Ising model on the ABC-stacked triangular lattice, with J₁, J₂, J₄, J₅, J₆ and J₇

The infinite ABC-stacked triangular lattice consists of the integer points (x, y, z) with x − y ≡ z mod 3, with metric R² = x² + xy + y² + 4z². Each site has a spin σ = ±1, and H = Σ J σᵢσⱼ, counting each pair once, with couplings labelled by symmetry class.

class | R² | example | pairs per site
1 | 3 | (0,0,0) to (1,1,0) | 3
2 | 5 | (0,0,0) to (1,0,1) | 3
4 | 9 | (0,0,0) to (3,0,0) | 3
5 | 11 | (0,0,0) to (2,1,1) | 6
6 | 12 | (0,0,0) to (2,2,0) | 3
7 | 17 | (0,0,0) to (1,3,1), Δz = ±1 | 6

Bound the ground-state energy per site, E₀, for (J₁, J₂, J₄, J₅, J₆, J₇) = (12, 12, 13, −3, 6, 2), (10, 1, −3, 4, 1, 2), (−3, 1, 2, 2, 1, −1), (6, 1, 2, −4, 2, −3) and (3, 1, −2, 1, 2, −2).

With spatial averages C = ⟨σᵢσⱼ⟩, the energy per site is E = 3J₁C₁ + 3J₂C₂ + 3J₄C₄ + 6J₅C₅ + 3J₆C₆ + 6J₇C₇. An inequality that holds in every state of a small cluster can be averaged over all the cluster's symmetry images. That makes it a linear constraint on these moments in any configuration, periodic or not. Below, a, b, c, … are the values on a cluster's sites, in order, and brackets give the classes of their pairs. Each step adds a constraint that the last optimum violates, and minimizes E again. The steps were picked from a wider search, with the final certificate known.

For (12, 12, 13, −3, 6, 2), E = 36C₁ + 36C₂ + 39C₄ − 18C₅ + 18C₆ + 12C₇. Term by term, E ≥ −159 at the moments (C₁, C₂, C₄, C₅, C₆, C₇) = (−1, −1, −1, 1, −1, −1).
On the triangle a (0,0,0), b (1,1,0), c (1,0,1) [ab in class 1; ac, bc in 2], ⟨(a+b+c)²⟩ = 3 + 2C₁ + 4C₂ ≥ 1, as the sum is odd, so L₁ = 1 + C₁ + 2C₂ ≥ 0. It was −2 at the last optimum; now linear programming gives E ≥ −123 at (−1, 0, −1, 1, −1, −1).
On the equilateral triangle a (0,0,0), b (3,0,0), c (0,3,0) [all pairs in class 4], (a+b+c)² ≥ 1 gives L₂ = 1 + 3C₄ ≥ 0. It was −2; now E ≥ −97 at (−1, 0, −1/3, 1, −1, −1).
On (0,0,0), (−1,2,0), (2,1,1) [ab in 1; ac, bc in 5], (a+b−c)² ≥ 1 gives L₃ = 1 + C₁ − 2C₅ ≥ 0. It was −2; now E ≥ −79 at (−1, 0, −1/3, 0, −1, −1).
On (4,−2,0), (0,0,0), (2,2,0) [all pairs in class 6], (a+b+c)² ≥ 1 gives L₄ = 1 + 3C₆ ≥ 0. It was −2; now E ≥ −67 at (−1, 0, −1/3, 0, −1/3, −1).
On (2,−1,0), (0,0,0), (1,1,0) [all pairs in class 1], (a+b+c)² ≥ 1 gives L₅ = 1 + 3C₁ ≥ 0. It was −2; now E ≥ −61 at (−1/3, −1/3, −1/3, 1/3, −1/3, −1).
On (0,0,0), (2,2,0), (−1,1,1) [ac in 2; ab in 6; bc in 7], (a+b+c)² ≥ 1 gives L₆ = 1 + C₂ + C₆ + C₇ ≥ 0. It was −2/3; now E ≥ −53 at (−1/3, −1/3, −1/3, 1/3, −1/3, −1/3).
On a (0,0,0), b (3,0,0), c (−1,2,0), d (2,2,0), e (−1,1,1) [ac, bd in 1; ae, ce in 2; ab, cd in 4; ad, bc in 6; be, de in 7], ⟨(a+b+c+d+e)²⟩ = 5 + 4C₁ + 4C₂ + 4C₄ + 4C₆ + 4C₇ ≥ 1, so L₇ = 1 + C₁ + C₂ + C₄ + C₆ + C₇ ≥ 0. It was −2/3; now E ≥ −45 at (−1/3, −1/3, −1/3, 1/3, −1/3, 1/3).
On a (2,−1,0), b (0,0,0), c (3,0,0), d (2,2,0), e (0,3,0) [ab, ac, cd, de in 1; ad, bc, be, ce in 4; ae, bd in 6], ⟨(a+b+c+d+e)²⟩ = 5 + 8C₁ + 8C₄ + 4C₆ ≥ 1, so L₈ = 1 + 2C₁ + 2C₄ + C₆ ≥ 0. It was −2/3; now E ≥ −44 at (0, −1/2, −1/3, 1/2, −1/3, 1/6).
On a (2,−1,0), b (0,0,0), c (3,0,0), d (1,0,1), e (0,2,1) [ab, ac, de in 1; ad, bd in 2; be, cd in a further class 3, with R² = 8; bc in 4; ae, ce in 5], ⟨(a+b+c+d−e)²⟩ = 5 + 2C₁ + 4C₂ + 2C₄ − 4C₅ ≥ 1, so L₉ = 2 + C₁ + 2C₂ + C₄ − 2C₅ ≥ 0. It was −1/3; now E ≥ −41 at (−1/3, −1/3, −1/3, 1/3, 1/3, −1/3).
The certificate is E + 41 = 3L₁ + 2L₂ + 12L₇ + 6L₈ + 9L₉, in which no term is negative. From above, a search of periodic cells suggests σ = −1 only where 4x + 3y − z ≡ 0, 1, 2, 3 mod 8 (8-site cell). Per cell 12 of 24, 18 of 24, 16 of 24, 16 of 48, 16 of 24 and 20 of 48 pairs are antiparallel, and the moments are (0, −1/2, −1/3, 1/3, −1/3, 1/6), so E₀ = −41.
Relative to the ordering energy (a uniformly random configuration’s energy minus this one’s), 41, the gap went 288%, 200%, 137%, 93%, 63%, 49%, 29%, 9.8%, 7.3%, 0, and dropping one constraint reopens it to 9.8% (L₁), 9.8% (L₂), 20% (L₇), 9.8% (L₈) or 7.3% (L₉). The simpler choice of σ = −1 only where 2x − y + z ≡ 0, 1, 2 mod 6 (6-site cell) has moments (1/9, −5/9, −1/3, 1/3, −1/3, 1/3), so the certificate's nonzero terms are L₇ = 2/9 and L₈ = 2/9, and it lies 12·(2/9) + 6·(2/9) = 4 above the lower bound.

For (10, 1, −3, 4, 1, 2), E = 30C₁ + 3C₂ − 9C₄ + 24C₅ + 3C₆ + 12C₇. With L₁ to L₉, E ≥ −55 at (−1/3, −1/3, 1, −1, 1/3, −1).
On (2,−1,0), (0,0,0), (1,3,1) [ab in 1; ac, bc in 7], (a+b+c)² ≥ 1 gives L₁₀ = 1 + C₁ + 2C₇ ≥ 0. It was −4/3; now E ≥ −49 at (−1/3, −1/3, 1, −1, −1/3, −1/3).
On (−2,1,0), (0,3,0), (1,0,1) [ac, bc in 5; ab in 6], (a+b+c)² ≥ 1 gives L₁₁ = 1 + 2C₅ + C₆ ≥ 0. It was −4/3; now E ≥ −45 at (−1/3, −1/3, 1, −1, 1, −1/3).
On (0,0,0), (3,0,0), (2,2,0) [bc in 1; ab in 4; ac in 6], (b+c−a)² ≥ 1 gives L₁₂ = 1 + C₁ − C₄ − C₆ ≥ 0. It was −4/3; now E ≥ −33 at (−1/3, −1/3, 1, −1/3, −1/3, −1/3).
On a (0,0,0), b (1,1,0), c (−1,2,0), d (0,−1,1), e (2,1,1) [ab, ac, bc in 1; ad, be in 2; ae, bd, cd, ce in 5; de in 6], ⟨(a+b+c+d+e)²⟩ = 5 + 6C₁ + 4C₂ + 8C₅ + 2C₆ ≥ 1, so L₁₃ = 2 + 3C₁ + 2C₂ + 4C₅ + C₆ ≥ 0. It was −4/3; now E ≥ −31 at (−1/3, 1/3, 1, −1/3, −1/3, −1/3).
On a (0,0,0), b (3,0,0), c (1,0,1), d (−1,1,1), e (0,2,1) [cd, ce, de in 1; ac, ad in 2; ae, bc in 3; ab in 4; be in 5; bd in 7], ⟨(b+c+d+e−a)²⟩ = 5 + 6C₁ − 4C₂ − 2C₄ + 2C₅ + 2C₇ ≥ 1, so L₁₄ = 2 + 3C₁ − 2C₂ − C₄ + C₅ + C₇ ≥ 0. It was −4/3; now E ≥ −27 at (0, 0, 1, −1/2, 0, −1/2).
On the sites of L₇, ⟨(b+d+e−a−c)²⟩ = 5 + 4C₁ − 4C₂ − 4C₄ − 4C₆ + 4C₇ ≥ 1, so L₁₅ = 1 + C₁ − C₂ − C₄ − C₆ + C₇ ≥ 0. It was −1/2; now E ≥ −25 at (−1/3, −1/3, 1, 0, −1/3, −1/3).
On a (1,−2,0), b (3,0,0), c (−1,2,0), d (0,−1,1), e (2,1,1) [ad, be in 2; cd, ce in 5; ab, ac, bc, de in 6; ae, bd in 7], ⟨(a+b+c+d+e)²⟩ = 5 + 4C₂ + 4C₅ + 8C₆ + 4C₇ ≥ 1, so L₁₆ = 1 + C₂ + C₅ + 2C₆ + C₇ ≥ 0. It was −1/3; now E ≥ −73/3 at (−1/3, −1/9, 1, −1/9, −1/3, −1/9).
The certificate is E + 73/3 = (4/3)L₅ + 5L₁₃ + L₁₄ + 8L₁₅ + 3L₁₆. Take σ = −1 only where 2x + z ≡ 0, 1, 3 mod 6 (6-site cell). Per cell 12 of 18, 10 of 18, 0 of 18, 20 of 36, 12 of 18 and 20 of 36 pairs are antiparallel, which matches the optimum, so E₀ = −73/3.
Relative to the ordering energy, 73/3, the gap went 126%, 101%, 85%, 36%, 27%, 11%, 2.7%, 0, and dropping one constraint reopens it to 3.0% (L₅), 36% (L₁₃), 2.7% (L₁₄), 11% (L₁₅) or 2.7% (L₁₆). For general couplings the multipliers are (J₂ − 7J₄ − 2J₅ + 2J₆ − 8J₇)/2 on L₄, (6J₁ + 5J₂ + 3J₄ − 14J₅ + 4J₇)/6 on L₅, (J₂ − 3J₄ + 2J₅ − 4J₇)/2 on L₁₃, 3J₄ + 2J₅ + 2J₇ − 2J₂ on L₁₄, 2J₂ − 6J₄ − 2J₅ − 2J₇ on L₁₅ and 3J₄ + 6J₇ on L₁₆. Varying J₇ alone, the proof holds for 3/2 ≤ J₇ ≤ 2.

For (−3, 1, 2, 2, 1, −1), E = −9C₁ + 3C₂ + 6C₄ + 12C₅ + 3C₆ − 6C₇. With L₁ to L₁₆, E ≥ −29 at (1, −1, −1/3, −1, 1, 1).
On (3,0,0), (1,1,0), (0,−1,1) [ab in 1; bc in 5; ac in 7], (b+c−a)² ≥ 1 gives L₁₇ = 1 − C₁ + C₅ − C₇ ≥ 0. It was −2; now E ≥ −17 at (1, −1, −1/3, −1, 1, −1).
On (0,0,0), (3,0,0), (1,1,0) [ac, bc in 1; ab in 4], (a+b−c)² ≥ 1 gives L₁₈ = 1 − 2C₁ + C₄ ≥ 0. It was −4/3; now E ≥ −41/3 at (1/3, −2/3, −1/3, −7/18, −1/9, 5/18).
On (0,0,0), (0,3,0), (1,0,1) [ac in 2; ab in 4; bc in 5], (a+b+c)² ≥ 1 gives L₁₉ = 1 + C₂ + C₄ + C₅ ≥ 0. It was −7/18; now E ≥ −13 at (1/3, −1/3, −1/3, −1/3, −1/3, 1/3).
On a (2,−1,0), b (−2,1,0), c (0,3,0), d (1,0,1), e (0,2,1) [de in 1; ad, ce in 2; ae, bd, be, cd in 5; ab, ac, bc in 6], ⟨(a+b+c+d+e)²⟩ = 5 + 2C₁ + 4C₂ + 8C₅ + 6C₆ ≥ 1, so L₂₀ = 2 + C₁ + 2C₂ + 4C₅ + 3C₆ ≥ 0. It was −2/3; now E ≥ −25/2 at (1/3, −1/6, −1/3, −1/2, 0, 1/6).
On the sites of L₈, ⟨(b+c+e−a−d)²⟩ = 5 − 8C₁ + 8C₄ − 4C₆ ≥ 1, so L₂₁ = 1 − 2C₁ + 2C₄ − C₆ ≥ 0. It was −1/3; now E ≥ −12 at (1/3, −2/3, −1/3, 0, −1/3, 2/3).
The certificate is E + 12 = (1/2)L₂ + (1/4)L₄ + 6L₁₇ + (3/2)L₂₀ + (9/4)L₂₁. Take σ = −1 only where x + 2y + z ≡ 0, 1 mod 4 (4-site cell). Per cell 4 of 12, 10 of 12, 8 of 12, 12 of 24, 8 of 12 and 4 of 24 pairs are antiparallel, which matches the optimum, so E₀ = −12.
Relative to the ordering energy, 12, the gap went 142%, 42%, 14%, 8.3%, 4.2%, 0, and dropping one constraint reopens it to 2.1% (L₂), 75% (L₁₇), 8.3% (L₂₀) or 4.2% (L₂₁). Dropping just L₄ costs nothing. For general couplings the multipliers are (2J₁ − 3J₂ + 2J₄ + 2J₅ − 2J₇)/2 on L₂, (5J₂ + 4J₆ − 2J₁ − 10J₅ − 6J₇)/4 on L₄, −6J₇ on L₁₇, 6J₂ − 6J₅ − 6J₇ on L₁₉, (6J₅ + 6J₇ − 3J₂)/2 on L₂₀ and (6J₅ + 18J₇ − 6J₁ − 3J₂)/4 on L₂₁. Varying J₇ alone, the proof holds for −3/2 ≤ J₇ ≤ −1.

For (6, 1, 2, −4, 2, −3), E = 18C₁ + 3C₂ + 6C₄ − 24C₅ + 6C₆ − 18C₇. With L₁ to L₂₁, E ≥ −141/4 at (−1/6, −5/12, −1/6, 5/12, −1/3, 1).
On the sites of L₁₀, (a+b−c)² ≥ 1 gives L₂₂ = 1 + C₁ − 2C₇ ≥ 0. It was −7/6; now E ≥ −27 at (1/3, −1/3, −1/3, 2/3, −1/3, 2/3).
On the sites of L₁₁, (a+b−c)² ≥ 1 gives L₂₃ = 1 − 2C₅ + C₆ ≥ 0. It was −2/3; now E ≥ −73/3 at (−1/9, −1/3, −1/3, 4/9, −1/9, 4/9).
On a (1,−2,0), b (2,−1,0), c (3,0,0), d (−1,1,1), e (0,2,1) [ab, bc, de in 1; ad, bd, be, ce in 5; ac in 6; ae, cd in 7], ⟨(a+b+c−d−e)²⟩ = 5 + 6C₁ − 8C₅ + 2C₆ − 4C₇ ≥ 1, so L₂₄ = 2 + 3C₁ − 4C₅ + C₆ − 2C₇ ≥ 0. It was −10/9; now E ≥ −20 at (1/3, −2/3, −1/3, 1/3, −1/3, 2/3).
On a (0,0,0), b (2,2,0), c (−2,4,0), d (1,0,1), e (−1,1,1) [de in 1; ad, ae in 2; bd, ce in 5; ab, ac, bc in 6; be, cd in 7], ⟨(a−b−c+d+e)²⟩ = 5 + 2C₁ + 4C₂ − 4C₅ − 2C₆ − 4C₇ ≥ 1, so L₂₅ = 2 + C₁ + 2C₂ − 2C₅ − C₆ − 2C₇ ≥ 0. It was −2/3; now E ≥ −19 at (1/3, −1/3, −1/3, 1/3, −1/3, 2/3).
On a (2,−1,0), b (0,0,0), c (3,0,0), d (−1,2,0), e (2,2,0), f (0,3,0), g (3,−1,1), k (−1,1,1), l (1,3,1) [ab, ac, bd, ce, df, ef in 1; ag, bk, cg, dk, el, fl in 2; ad, ae, bc, bf, cf, de in 4; ak, bg, cl, dl, eg, fk in 5; af, be, cd, gk, gl, kl in 6; al, bl, ck, dg, ek, fg in 7], ⟨(a+b+c+d+e+f−g−k−l)²⟩ = 9 + 12C₁ − 12C₂ + 12C₄ − 12C₅ + 12C₆ − 12C₇ ≥ 1, so L₂₆ = 2 + 3C₁ − 3C₂ + 3C₄ − 3C₅ + 3C₆ − 3C₇ ≥ 0. It was −1; now E ≥ −53/3 at (1/9, −5/9, −1/3, 1/3, −1/3, 1/3).
The certificate is E + 53/3 = (1/2)L₁ + (1/3)L₂ + (1/2)L₄ + 3L₂₄ + (7/2)L₂₅ + (5/3)L₂₆. Take σ = −1 only where 2x − y + z ≡ 0, 1, 2 mod 6 (6-site cell). Per cell 8 of 18, 14 of 18, 12 of 18, 12 of 36, 12 of 18 and 12 of 36 pairs are antiparallel, which matches the optimum, so E₀ = −53/3.
Relative to the ordering energy, 53/3, the gap went 99.5%, 53%, 38%, 13%, 7.5%, 0, and dropping one constraint reopens it to 0.47% (L₁), 0.75% (L₄), 19% (L₂₄), 13% (L₂₅) or 7.5% (L₂₆). Dropping just L₂ costs nothing. As C₁ = 1/9 + (2/3)L₁ − (2/9)L₂ − (1/3)L₄ − (1/3)L₂₅ + (2/9)L₂₆, any configuration within ε of E₀ has 1/9 − (2/3)ε ≤ C₁ ≤ 1/9 + (4/3)ε.

For (3, 1, −2, 1, 2, −2), E = 9C₁ + 3C₂ − 6C₄ + 6C₅ + 6C₆ − 12C₇. With L₁ to L₂₆, E ≥ −16 at (−1/3, −1/3, 1, 0, −1/3, 1/3).
On (0,0,0), (3,0,0), (1,3,1) [ab in 4; bc in 5; ac in 7], (b+c−a)² ≥ 1 gives L₂₇ = 1 − C₄ + C₅ − C₇ ≥ 0. It was −1/3; now E ≥ −14 at (−1/3, −1/3, 2/3, 0, −1/3, 1/3).
On (0,0,0), (3,0,0), (0,−1,1) [ac in 2; ab in 4; bc in 7], (a−b+c)² ≥ 1 gives L₂₈ = 1 + C₂ − C₄ − C₇ ≥ 0. It was −1/3; now E ≥ −40/3 at (−1/3, −1/9, 5/9, −1/9, −1/3, 1/3).
On a (2,−1,0), b (0,0,0), c (1,1,0), d (2,1,1), e (0,2,1) [ab, ac, bc, de in 1; cd, ce in 2; ad, be in 3; ae, bd in 5], ⟨(a+b+c+d+e)²⟩ = 5 + 8C₁ + 4C₂ + 4C₅ + 4C₃ ≥ 1, so 1 + 2C₁ + C₂ + C₅ + C₃ ≥ 0. On a (2,−1,0), b (0,0,0), c (1,1,0), d (−2,0,1), e (1,0,1) [ab, ac, bc in 1; ae, be, ce in 2; bd in 3; de in 4; ad, cd in 7], ⟨(a+b+c−d+e)²⟩ = 5 + 6C₁ + 6C₂ − 2C₄ − 4C₇ − 2C₃ ≥ 1, so 2 + 3C₁ + 3C₂ − C₄ − 2C₇ − C₃ ≥ 0. Adding these two cancels C₃ and leaves L₂₉ = 3 + 5C₁ + 4C₂ − C₄ + C₅ − 2C₇ ≥ 0. It was −4/9; now E ≥ −13 at (−1/3, 0, 2/3, 0, −1/3, 1/3).
The certificate is E + 13 = 2L₄ + (7/8)L₅ + (21/8)L₂₂ + (21/4)L₂₇ + (3/4)L₂₉. Take σ = −1 only where y + 4z ≡ 0, 1, 3, 6 mod 8 (8-site cell). Per cell 16 of 24, 12 of 24, 4 of 24, 24 of 48, 16 of 24 and 16 of 48 pairs are antiparallel, which matches the optimum, so E₀ = −13.
Relative to the ordering energy, 13, the gap went 23%, 7.7%, 2.6%, 0, and dropping one constraint reopens it to 7.7% (L₄), 2.2% (L₅), 6.0% (L₂₂), 16% (L₂₇) or 2.6% (L₂₉). The simpler choice of σ = −1 only where y ≡ 0, 1 mod 4 (4-site cell) has moments (−1/3, 1/3, 1/3, −1/3, −1/3, 1/3), so the certificate's nonzero term is L₂₉ = 4/3, and it lies (3/4)·(4/3) = 1 above the lower bound.

The searches whose results were kept took 2 s.